Which parts of the repulsion open the window

Example 1: the molecule ClH₂NO (SMILES NOCl) with its N–O bond stretched to 2.25 Å, in STO-3G

The molecule ClH₂NO (SMILES NOCl), with its N–O bond stretched from 1.31 to 2.25 Å. Its nuclei are fixed at these points, in Å:
N −0.652 2.108 0
O 0.774 0.367 0
Cl 0.044 −1.302 0
H4 −1.193 2.222 0.854
H5 −1.193 2.222 −0.854
We keep 20 electrons in 14 localized RHF/STO-3G orbitals, and freeze 14 core electrons. Filled in Hartree–Fock: 1 = sp(N), 2 = σ(N–O), 3 = σ(N–H4), 4 = σ(N–H5), 5 = s(O), 6 = pz(O), 7 = σ(O–Cl), 8 = s(Cl), 9 = p(Cl), 10 = pz(Cl). Empty: 11 = σ*(N–O), 12 = σ*(N–H4), 13 = σ*(N–H5), 14 = σ*(O–Cl).

H is the Hamiltonian in these orbitals, defined by its integrals rounded to doubles, and E₀ is its lowest singlet energy, in this finite basis and not the continuum. Energies are in millihartree, measured from the Hartree–Fock energy, rounded to −582.98750 hartree. Hartree–Fock means the solution that our iterations reach, which need not be the lowest. Bounds are proved, rounding errors included, and other numbers are only computed. The bounds are rounded outwards, and the windows between them come from the printed numbers. A solve can stop short of its optimum, usually by under 0.1 millihartree, so two solves of the same program can differ slightly.

A lower bound L comes from a semidefinite program that writes H − L as a sum of squares, plus terms that vanish at this electron number and spin. The P, Q and G conditions supply the squares O†O in which O is a sum of terms a_p a_q (P), of terms a†_p a†_q (Q), or of terms a†_p a_q and a constant (G). The T2′ condition supplies (C + u)†(C + u) + (C + v)(C + v)†, whose three-body parts cancel. Here C is a sum of cubic terms a†_p a_q a_r, and u and v are sums of single annihilators. The T1 condition supplies C†C + CC† with C a sum of terms a_p a_q a_r. For a singlet, T1 and T2′ each split by the spin of C, into a doublet and a quartet part. The quartet part of T2′ has no u or v, so it is plain T2. The dual program minimizes the energy over one- and two-electron density matrices that give the vanishing terms a zero mean and no allowed square a negative one. No real state need have these relaxed density matrices. A square's mean is a quadratic form in its coefficients, so each condition says that this form's matrix has no negative eigenvalue. To write it, we normal-order the terms with respect to Hartree–Fock, and count distinct products of spin-orbital operators as orthonormal.

In the tables of lower bounds, each row adds its own conditions to P, Q and G. T2′ there means its doublet part. Some rows restrict the index triples pqr of C, but not u and v. Occupied means filled in Hartree–Fock. Before the bound comes the lowest eigenvalue of the added matrix at the relaxed density matrices of P, Q and G (in the last row, of T1 and the T2 quartet at those of T2′), in thousandths. A negative eigenvalue is a violation, and any above −0.05 is shown as 0. Upper bounds come from selected-CI trial states of up to about a million determinants. For each state we try two or more choices of orbitals and starting point, suggested by a rough solve with the whole T2′ doublet, and keep the most promising. The number in brackets after each upper bound is the state's second-order perturbation correction, which estimates how far the bound is from the truth, unless the search has missed a lower state. Where a second-order correction has too many terms to sum, we estimate it from a random sample of them.

Write H as its Hartree–Fock energy plus F + V, where F is the Fock operator and V the repulsion, both normal-ordered with respect to Hartree–Fock. Without V the lower bound would be exact: the orbital energies have a gap of 338, and for any chemical potential μ in that gap, F − μ(N̂ − N) is a sum of squares, where N̂ counts the electrons and N is their number. To see what makes it inexact we now alter H, and let E₀ be the lowest singlet energy of each altered Hamiltonian.

First we replace V by λV, to see how fast each window opens. Second order (MP2) gives E₀ ≈ −201.4 λ². From the second table on, the exponent is the power of λ that the window follows since the table before, wherever both windows exceed 0.02.

At λ = 0.3, second order gives −18.1, and E₀ ≤ −19.691 (0.00).
conditions | T2′ triples | lowest eigenvalue | E₀ ≥ | window
P, Q and G alone | 0 | – | −20.991 | 1.300
T2 quartet | – | −0.5 | −20.092 | 0.401
T2′ with p empty and q and r occupied, or the reverse | 560 | −0.5 | −20.175 | 0.484
T2′ in full | 2744 | −1.4 | −19.701 | 0.010
T2′, T1 and the T2 quartet | – | 0 | −19.701 | 0.010

At λ = 0.6, second order gives −72.5, and E₀ ≤ −88.017 (0.00).
conditions | T2′ triples | lowest eigenvalue | E₀ ≥ | window | exponent
P, Q and G alone | 0 | – | −95.273 | 7.256 | 2.5
T2 quartet | – | −3.5 | −90.882 | 2.865 | 2.8
T2′ with p empty and q and r occupied, or the reverse | 560 | −2.9 | −92.396 | 4.379 | 3.2
T2′ in full | 2744 | −7.4 | −88.153 | 0.136 | –
T2′, T1 and the T2 quartet | – | 0 | −88.153 | 0.136 | –

At λ = 0.75, second order gives −113.3, and E₀ ≤ −146.689 (0.00).
conditions | T2′ triples | lowest eigenvalue | E₀ ≥ | window | exponent
P, Q and G alone | 0 | – | −159.260 | 12.571 | 2.5
T2 quartet | – | −7.0 | −152.069 | 5.380 | 2.8
T2′ with p empty and q and r occupied, or the reverse | 560 | −4.6 | −155.038 | 8.349 | 2.9
T2′ in full | 2744 | −13.6 | −147.025 | 0.336 | 4.1
T2′, T1 and the T2 quartet | – | 0 | −147.025 | 0.336 | 4.1

At λ = 1, second order gives −201.4, and E₀ ≤ −293.488 (0.00).
conditions | T2′ triples | lowest eigenvalue | E₀ ≥ | window | exponent
P, Q and G alone | 0 | – | −317.217 | 23.729 | 2.2
T2 quartet | – | −19.7 | −306.399 | 12.911 | 3.0
T2′ with p empty and q and r occupied, or the reverse | 560 | −8.7 | −311.610 | 18.122 | 2.7
T2′ in full | 2744 | −33.5 | −294.339 | 0.851 | 3.2
T2′, T1 and the T2 quartet | – | −0.4 | −294.317 | 0.829 | 3.1

At λ = 1.25, second order gives −314.7, and E₀ ≤ −580.774 (0.00).
conditions | T2′ triples | lowest eigenvalue | E₀ ≥ | window | exponent
P, Q and G alone | 0 | – | −621.032 | 40.258 | 2.4
T2 quartet | – | −30.8 | −605.143 | 24.369 | 2.8
T2′ with p empty and q and r occupied, or the reverse | 560 | −14.6 | −618.392 | 37.618 | 3.3
T2′ in full | 2744 | −68.0 | −582.256 | 1.482 | 2.5
T2′, T1 and the T2 quartet | – | −1.5 | −582.231 | 1.457 | 2.5

Now we go back to the true F and V, but keep only some classes of V's terms. The class (pq|rs) holds the terms that move one electron from q to p and another from s to r, and their adjoints, where f is a filled orbital and e an empty one.
- (fe|fe): double excitations.
- (fe|ef): exchange between a hole and a particle.
- (ff|ee): attraction between a hole and a particle.
- (ff|ff): scattering of two holes.
- (ee|ee): scattering of two particles.
- (ff|fe): a hole making a particle–hole pair.
- (ee|fe): a particle making a particle–hole pair.
We start from the double excitations alone. Each round tries adding each other class, and keeps the addition that leaves the narrowest T2′ window. We never keep the attraction without both kinds of scattering, which balance it. Before each result we give the first-order change in energy, from the previous trial state. The count of electrons is for the new trial state.

Round 1.
added | first-order change | electrons in empty orbitals | E₀ ≤ | with P, Q and G, ≥ | window | lowest T2′ eigenvalue | with T2′, ≥ | window
nothing, so (fe|fe) alone | – | 0.282 | −184.10 (0.00) | −200.90 | 16.80 | −17.6 | −184.18 | 0.08
(fe|ef) | 106.1 | 0.122 | −120.57 (0.00) | −129.65 | 9.08 | −7.1 | −120.78 | 0.21
(ff|ee), (ff|ff) and (ee|ee) | −141.0 | 1.857 | −621.11 (0.00) | −697.96 | 76.85 | −286.6 | −627.09 | 5.98
(ff|ff) | 85.0 | 0.135 | −128.62 (0.00) | −133.42 | 4.80 | −3.6 | −129.28 | 0.66
(ee|ee) | 80.3 | 0.137 | −130.68 (0.00) | −136.02 | 5.34 | −3.6 | −131.41 | 0.73
(ff|fe) | 0.0 | 0.421 | −213.73 (0.00) | −257.85 | 44.12 | −70.0 | −218.10 | 4.37
(ee|fe) | 0.0 | 0.386 | −207.93 (0.00) | −248.89 | 40.96 | −70.3 | −210.94 | 3.01
We add (fe|ef).

Round 2.
added | first-order change | electrons in empty orbitals | E₀ ≤ | with P, Q and G, ≥ | window | lowest T2′ eigenvalue | with T2′, ≥ | window
(ff|ee), (ff|ff) and (ee|ee) | −58.1 | 0.693 | −261.63 (0.00) | −290.67 | 29.04 | −42.3 | −262.65 | 1.02
(ff|ff) | 39.1 | 0.069 | −92.61 (0.00) | −95.38 | 2.77 | −1.4 | −92.91 | 0.30
(ee|ee) | 35.1 | 0.071 | −94.51 (0.00) | −97.60 | 3.09 | −1.3 | −94.85 | 0.34
(ff|fe) | 0.0 | 0.143 | −127.47 (0.00) | −145.56 | 18.09 | −16.7 | −128.33 | 0.86
(ee|fe) | 0.0 | 0.139 | −126.62 (0.00) | −143.03 | 16.41 | −17.4 | −127.38 | 0.76
We add (ff|ff).

Round 3.
added | first-order change | electrons in empty orbitals | E₀ ≤ | with P, Q and G, ≥ | window | lowest T2′ eigenvalue | with T2′, ≥ | window
(ff|ee) and (ee|ee) | −54.7 | 0.693 | −261.63 (0.00) | −290.67 | 29.04 | −42.3 | −262.65 | 1.02
(ee|ee) | 19.0 | 0.047 | −77.15 (0.00) | −78.45 | 1.30 | −0.5 | −77.42 | 0.27
(ff|fe) | 0.0 | 0.076 | −95.82 (0.00) | −100.49 | 4.67 | −4.0 | −96.26 | 0.44
(ee|fe) | 0.0 | 0.075 | −95.71 (0.00) | −100.64 | 4.93 | −4.4 | −96.15 | 0.44
We add (ee|ee).

Round 4.
added | first-order change | electrons in empty orbitals | E₀ ≤ | with P, Q and G, ≥ | window | lowest T2′ eigenvalue | with T2′, ≥ | window
(ff|ee) | −49.9 | 0.693 | −261.63 (0.00) | −290.67 | 29.04 | −42.3 | −262.65 | 1.02
(ff|fe) | 0.0 | 0.050 | −79.10 (0.00) | −81.37 | 2.27 | −1.6 | −79.48 | 0.38
(ee|fe) | 0.0 | 0.050 | −79.02 (0.00) | −81.32 | 2.30 | −1.8 | −79.38 | 0.36
We add (ee|fe).

Last, we sort V's terms by how local they are. Put each empty orbital with the filled orbital that it has the largest exchange integral with. That gives the domains {1}, {2, 11}, {3, 12}, {4, 13}, {5}, {6}, {7, 14}, {8}, {9} and {10}, each with one pair of electrons. We keep all of F. The only terms that the last row lacks are those that transfer two electrons between domains.
terms kept | first-order change | electrons in empty orbitals | E₀ ≤ | with P, Q and G, ≥ | window | lowest T2′ eigenvalue | with T2′, ≥ | window
all four indices in one domain | – | 0.677 | −218.80 (0.00) | −219.10 | 0.30 | −5.9 | −218.83 | 0.03
also those that leave each electron in its own domain | −11.9 | 1.502 | −280.71 (0.00) | −286.07 | 5.36 | −26.8 | −281.20 | 0.49
also those that swap electrons between two domains | 40.7 | 1.053 | −264.35 (0.00) | −277.80 | 13.45 | −32.4 | −264.76 | 0.41
also those that transfer one electron in all | −1.2 | 0.955 | −282.10 (0.00) | −299.70 | 17.60 | −34.5 | −282.72 | 0.62

Example 2: carbodiimide with its N1–C–N3 angle at 165°, in the valence orbitals of 6-31G

The definitions and methods carry over from above, with every symbol now referring to this example.

Carbodiimide (CH₂N₂, SMILES N=C=N, with its heavy atoms numbered from the left), with its N1–C–N3 angle set to 165°. Its nuclei are fixed at these points, in Å:
N1 1.183 −0.154 0.084
C 0 0 −0.073
N3 −1.183 0.154 0.084
H4 1.94 0.317 −0.367
H5 −1.94 −0.317 −0.367
We keep 16 electrons in 14 localized RHF/6-31G valence orbitals, freeze 6 core electrons and leave out everything beyond the span of the intrinsic atomic orbitals (built on a minimal ANO-RCC basis). Filled in Hartree–Fock: 1 = sp(N1), 2 = σ(N1–C), 3 = π(N1–C), 4 = σ(N1–H4), 5 = σ(C–N3), 6 = π(C–N3), 7 = sp(N3), 8 = σ(N3–H5). Empty: 9 = σ*(N1–C), 10 = π*(N1–C–N3), 11 = π*′(N1–C–N3), 12 = σ*(N1–H4), 13 = σ*(C–N3), 14 = σ*(N3–H5).

Energies are in millihartree, measured from the Hartree–Fock energy, rounded to −147.81303 hartree.

In the tables of lower bounds, each row adds its own conditions to P, Q and G. Before the bound comes the lowest eigenvalue of the added matrix at the relaxed density matrices of P, Q and G, in thousandths.

Write H as its Hartree–Fock energy plus F + V, where F is the Fock operator and V the repulsion, both normal-ordered with respect to Hartree–Fock. Without V the lower bound would be exact: the orbital energies have a gap of 658, and for any chemical potential μ in that gap, F − μ(N̂ − N) is a sum of squares, where N̂ counts the electrons and N is their number.

First we replace V by λV, to see how fast each window opens. Second order (MP2) gives E₀ ≈ −177.8 λ².

At λ = 0.3, second order gives −16.0, and E₀ ≤ −16.264 (0.00).
conditions | T2′ triples | lowest eigenvalue | E₀ ≥ | window
P, Q and G alone | 0 | – | −19.313 | 3.049
T2 quartet | – | −0.5 | −17.399 | 1.135
T2′ with at least two indices occupied | 1664 | −1.1 | −16.544 | 0.280
T2′ in full | 2744 | −1.4 | −16.274 | 0.010

At λ = 0.5, second order gives −44.4, and E₀ ≤ −46.141 (0.00).
conditions | T2′ triples | lowest eigenvalue | E₀ ≥ | window | exponent
P, Q and G alone | 0 | – | −55.397 | 9.256 | 2.2
T2 quartet | – | −1.5 | −49.973 | 3.832 | 2.4
T2′ with at least two indices occupied | 1664 | −3.3 | −47.394 | 1.253 | 2.9
T2′ in full | 2744 | −4.6 | −46.210 | 0.069 | –

At λ = 0.7, second order gives −87.1, and E₀ ≤ −93.041 (0.00).
conditions | T2′ triples | lowest eigenvalue | E₀ ≥ | window | exponent
P, Q and G alone | 0 | – | −113.122 | 20.081 | 2.3
T2 quartet | – | −3.4 | −102.301 | 9.260 | 2.6
T2′ with at least two indices occupied | 1664 | −7.4 | −96.918 | 3.877 | 3.4
T2′ in full | 2744 | −10.4 | −93.346 | 0.305 | 4.4

At λ = 1, second order gives −177.8, and E₀ ≤ −201.208 (−0.02).
conditions | T2′ triples | lowest eigenvalue | E₀ ≥ | window | exponent
P, Q and G alone | 0 | – | −250.017 | 48.809 | 2.5
T2 quartet | – | −8.8 | −227.606 | 26.398 | 2.9
T2′ with at least two indices occupied | 1664 | −19.0 | −216.129 | 14.921 | 3.8
T2′ in full | 2744 | −27.7 | −202.890 | 1.682 | 4.8

At λ = 1.25, second order gives −277.8, and E₀ ≤ −335.669 (−0.13).
conditions | T2′ triples | lowest eigenvalue | E₀ ≥ | window | exponent
P, Q and G alone | 0 | – | −426.023 | 90.354 | 2.8
T2 quartet | – | −17.8 | −391.396 | 55.727 | 3.3
T2′ with at least two indices occupied | 1664 | −37.7 | −374.632 | 38.963 | 4.3
T2′ in full | 2744 | −56.1 | −341.463 | 5.794 | 5.5

Now we go back to the true F and V, but keep only some classes of V's terms.
We start from all of them. Each round tries removing each class but the double excitations, and keeps the removal that leaves the narrowest T2′ window.

Round 1.
removed | first-order change | electrons in empty orbitals | E₀ ≤ | with P, Q and G, ≥ | window | lowest T2′ eigenvalue | with T2′, ≥ | window
(fe|ef) | −92.3 | 0.917 | −403.38 (−0.17) | −557.03 | 153.65 | −123.4 | −414.16 | 10.78
(ff|ee) | 267.6 | 0.043 | −92.53 (0.00) | −95.70 | 3.17 | −0.7 | −93.08 | 0.55
(ff|ff) and (ff|ee) | 190.5 | 0.061 | −108.09 (0.00) | −115.81 | 7.72 | −2.1 | −108.71 | 0.62
(ee|ee) and (ff|ee) | 196.6 | 0.058 | −106.16 (0.00) | −113.57 | 7.41 | −1.8 | −106.70 | 0.54
(ff|fe) | 25.2 | 0.207 | −194.97 (−0.03) | −272.61 | 77.64 | −40.0 | −198.63 | 3.66
(ee|fe) | 6.0 | 0.238 | −203.71 (−0.03) | −280.63 | 76.92 | −39.8 | −207.80 | 4.09
We remove (ee|ee) and (ff|ee).

Round 2.
removed | first-order change | electrons in empty orbitals | E₀ ≤ | with P, Q and G, ≥ | window | lowest T2′ eigenvalue | with T2′, ≥ | window
(fe|ef) | −26.3 | 0.111 | −143.95 (0.00) | −155.28 | 11.33 | −2.6 | −145.37 | 1.42
(ff|ff) | −17.8 | 0.090 | −128.64 (0.00) | −154.44 | 25.80 | −9.6 | −129.11 | 0.47
(ff|fe) | 4.1 | 0.055 | −104.92 (0.00) | −113.85 | 8.93 | −2.0 | −105.45 | 0.53
(ee|fe) | 1.0 | 0.058 | −106.43 (0.00) | −114.80 | 8.37 | −1.9 | −106.96 | 0.53
We remove (ff|ff).

Round 3.
removed | first-order change | electrons in empty orbitals | E₀ ≤ | with P, Q and G, ≥ | window | lowest T2′ eigenvalue | with T2′, ≥ | window
(fe|ef) | −37.9 | 0.205 | −188.63 (−0.01) | −235.53 | 46.90 | −19.5 | −189.65 | 1.02
(ff|fe) | 7.7 | 0.084 | −126.36 (0.00) | −154.67 | 28.31 | −9.9 | −126.80 | 0.44
(ee|fe) | 1.8 | 0.090 | −129.05 (0.00) | −158.40 | 29.35 | −10.0 | −129.59 | 0.54
We remove (ff|fe).

Round 4.
removed | first-order change | electrons in empty orbitals | E₀ ≤ | with P, Q and G, ≥ | window | lowest T2′ eigenvalue | with T2′, ≥ | window
(fe|ef) | −35.6 | 0.174 | −180.91 (−0.01) | −228.65 | 47.74 | −19.6 | −181.47 | 0.56
(ee|fe) | 4.0 | 0.080 | −124.42 (0.00) | −147.27 | 22.85 | −8.5 | −124.58 | 0.16
We remove (ee|fe).

Last, we sort V's terms by how local they are. Put each empty orbital with the filled orbital that it has the largest exchange integral with. That gives the domains {1}, {2, 9}, {3, 10, 11}, {4, 12}, {5, 13}, {6}, {7} and {8, 14}, each with one pair of electrons.
terms kept | first-order change | electrons in empty orbitals | E₀ ≤ | with P, Q and G, ≥ | window | lowest T2′ eigenvalue | with T2′, ≥ | window
all four indices in one domain | – | 0.078 | −62.72 (0.00) | −62.97 | 0.25 | −4.7 | −62.73 | 0.01
also those that leave each electron in its own domain | −0.1 | 0.091 | −88.43 (0.00) | −90.68 | 2.25 | −7.8 | −88.56 | 0.13
also those that swap electrons between two domains | 5.2 | 0.097 | −87.29 (0.00) | −92.79 | 5.50 | −6.9 | −87.42 | 0.13
also those that transfer one electron in all | −0.9 | 0.165 | −151.89 (0.00) | −192.55 | 40.66 | −28.2 | −153.50 | 1.61